Temple's bound as a function of the coupling for a Coulomb-plus-linear potential in four dimensions

(a) A particle in four dimensions has H = −∇² + V with V = −10/r + gP and P = r (ħ²/2m = 1). E₀ is its lowest energy with angular momentum ℓ = 1. Enclose E₀ by explicit functions of a small g ≥ 0.
(b) As in (a), with V = −18/r + gP and ℓ = 3.

Bounds are rounded outwards (lower ones down, upper ones up). Percentage gaps come from the rounded numbers as printed.

(a) Writing ψ = rYf(r), with Y a spherical harmonic, makes f a radial function in 6 dimensions, with ∇²f = f″ + 5f′/r and weight r⁵.

At g = 0, φ = e^(−2r) has energy −4 and the next level is −100/49. As P ≥ 0, the next level stays at or above −100/49. Averaging over the normalized φ², ⟨rⁿ⁺¹⟩/⟨rⁿ⟩ = (n + 6)/4, so ⟨r⟩ = 3/2, ⟨r²⟩ = 21/8, ⟨r³⟩ = 21/4, ⟨r⁴⟩ = 189/16, ⟨r⁵⟩ = 945/32 and ⟨r⁶⟩ = 10395/128. Then
  ⟨P⟩ = ⟨r⟩ = 3/2
  ⟨P²⟩ = ⟨r²⟩ = 21/8
so for g < 64/49, Temple's inequality puts E₀ between η = 3g/2 − 4 and η − (3/8)g²/(96/49 − 3g/2).

The state f = (1 + gh)φ with h = 21/64 − r²/8 has ⟨h⟩ = 0 and cancels the first order, leaving (H − η)f = g²Rφ with R = (P − 3/2)h = −r³/8 + 3r²/16 + 21r/64 − 63/128. Here
  ⟨h²⟩ = ⟨r⁴/64 − 21r²/256 + 441/4096⟩ = 189/1024 − 441/2048 + 441/4096 = 315/4096
  ⟨R⟩ = ⟨−r³/8 + 3r²/16 + 21r/64 − 63/128⟩ = −21/32 + 63/128 + 63/128 − 63/128 = −21/128
  ⟨hR⟩ = ⟨r⁵/64 − 3r⁴/128 − 21r³/256 + 63r²/512 + 441r/4096 − 1323/8192⟩ = 945/2048 − 567/2048 − 441/1024 + 1323/4096 + 1323/8192 − 1323/8192 = 315/4096
  ⟨R²⟩ = ⟨r⁶/64 − 3r⁵/64 − 3r⁴/64 + 63r³/256 − 315r²/4096 − 1323r/4096 + 3969/16384⟩ = 10395/8192 − 2835/2048 − 567/1024 + 1323/1024 − 6615/32768 − 3969/8192 + 3969/16384 = 5859/32768
So the squared norm is N = 1 + 315g²/4096, and the form of H − η is q = 315g³/4096 − 21g²/128. With Δ = 96/49 − 3g/2, Temple's inequality reads (Δq − g⁴⟨R²⟩)/(ΔN − q) ≤ E₀ − η ≤ q/N while ΔN > q, that is
  (−9g²/28 + 711g³/1792 − 9639g⁴/32768)/(96/49 − 3g/2 + 141g²/448 − 1575g³/8192) ≤ E₀ − η ≤ (315g³/4096 − 21g²/128)/(1 + 315g²/4096)
Both sides start with the second-order term −21g²/128.

At three couplings, the last bounds on E₀ and their gap as a share of the second-order term are
g | lower | upper | numerical (uncertified) | size of that term | gap
1/8 | −3.8149317 | −3.8149103 | −3.8149257 | 0.00256 | 0.84%
1/3 | −3.51658 | −3.51525 | −3.51592 | 0.0182 | 7.3%
2/3 | −3.081 | −3.048 | −3.057 | 0.0729 | 45%

(b) Writing ψ = r³Yf(r), with Y a spherical harmonic, makes f a radial function in 10 dimensions, with ∇²f = f″ + 9f′/r and weight r⁹.

At g = 0, φ = e^(−2r) has energy −4 and the next level is −324/121. As P ≥ 0, the next level stays at or above −324/121. Averaging over the normalized φ², ⟨rⁿ⁺¹⟩/⟨rⁿ⟩ = (n + 10)/4, so ⟨r⟩ = 5/2, ⟨r²⟩ = 55/8, ⟨r³⟩ = 165/8, ⟨r⁴⟩ = 2145/32, ⟨r⁵⟩ = 15015/64 and ⟨r⁶⟩ = 225225/256. Then
  ⟨P⟩ = ⟨r⟩ = 5/2
  ⟨P²⟩ = ⟨r²⟩ = 55/8
so for g < 64/121, Temple's inequality puts E₀ between η = 5g/2 − 4 and η − (5/8)g²/(160/121 − 5g/2).

The state f = (1 + gh)φ with h = 55/64 − r²/8 has ⟨h⟩ = 0 and cancels the first order, leaving (H − η)f = g²Rφ with R = (P − 5/2)h = −r³/8 + 5r²/16 + 55r/64 − 275/128. Here
  ⟨h²⟩ = ⟨r⁴/64 − 55r²/256 + 3025/4096⟩ = 2145/2048 − 3025/2048 + 3025/4096 = 1265/4096
  ⟨R⟩ = ⟨−r³/8 + 5r²/16 + 55r/64 − 275/128⟩ = −165/64 + 275/128 + 275/128 − 275/128 = −55/128
  ⟨hR⟩ = ⟨r⁵/64 − 5r⁴/128 − 55r³/256 + 275r²/512 + 3025r/4096 − 15125/8192⟩ = 15015/4096 − 10725/4096 − 9075/2048 + 15125/4096 + 15125/8192 − 15125/8192 = 1265/4096
  ⟨R²⟩ = ⟨r⁶/64 − 5r⁵/64 − 15r⁴/128 + 275r³/256 − 2475r²/4096 − 15125r/4096 + 75625/16384⟩ = 225225/16384 − 75075/4096 − 32175/4096 + 45375/2048 − 136125/32768 − 75625/8192 + 75625/16384 = 31075/32768
So the squared norm is N = 1 + 1265g²/4096, and the form of H − η is q = 1265g³/4096 − 55g²/128. With Δ = 160/121 − 5g/2, Temple's inequality reads (Δq − g⁴⟨R²⟩)/(ΔN − q) ≤ E₀ − η ≤ q/N while ΔN > q, that is
  (−25g²/44 + 4175g³/2816 − 56375g⁴/32768)/(160/121 − 5g/2 + 295g²/352 − 8855g³/8192) ≤ E₀ − η ≤ (1265g³/4096 − 55g²/128)/(1 + 1265g²/4096)
Both sides start with the second-order term −55g²/128.

At three couplings, the last bounds on E₀ and their gap as a share of the second-order term are
g | lower | upper | numerical (uncertified) | size of that term | gap
1/19 | −3.8695704 | −3.8695653 | −3.8695688 | 0.00119 | 0.43%
1/8 | −3.693772 | −3.693581 | −3.693682 | 0.00671 | 2.8%
1/4 | −3.4011 | −3.3966 | −3.3980 | 0.0269 | 17%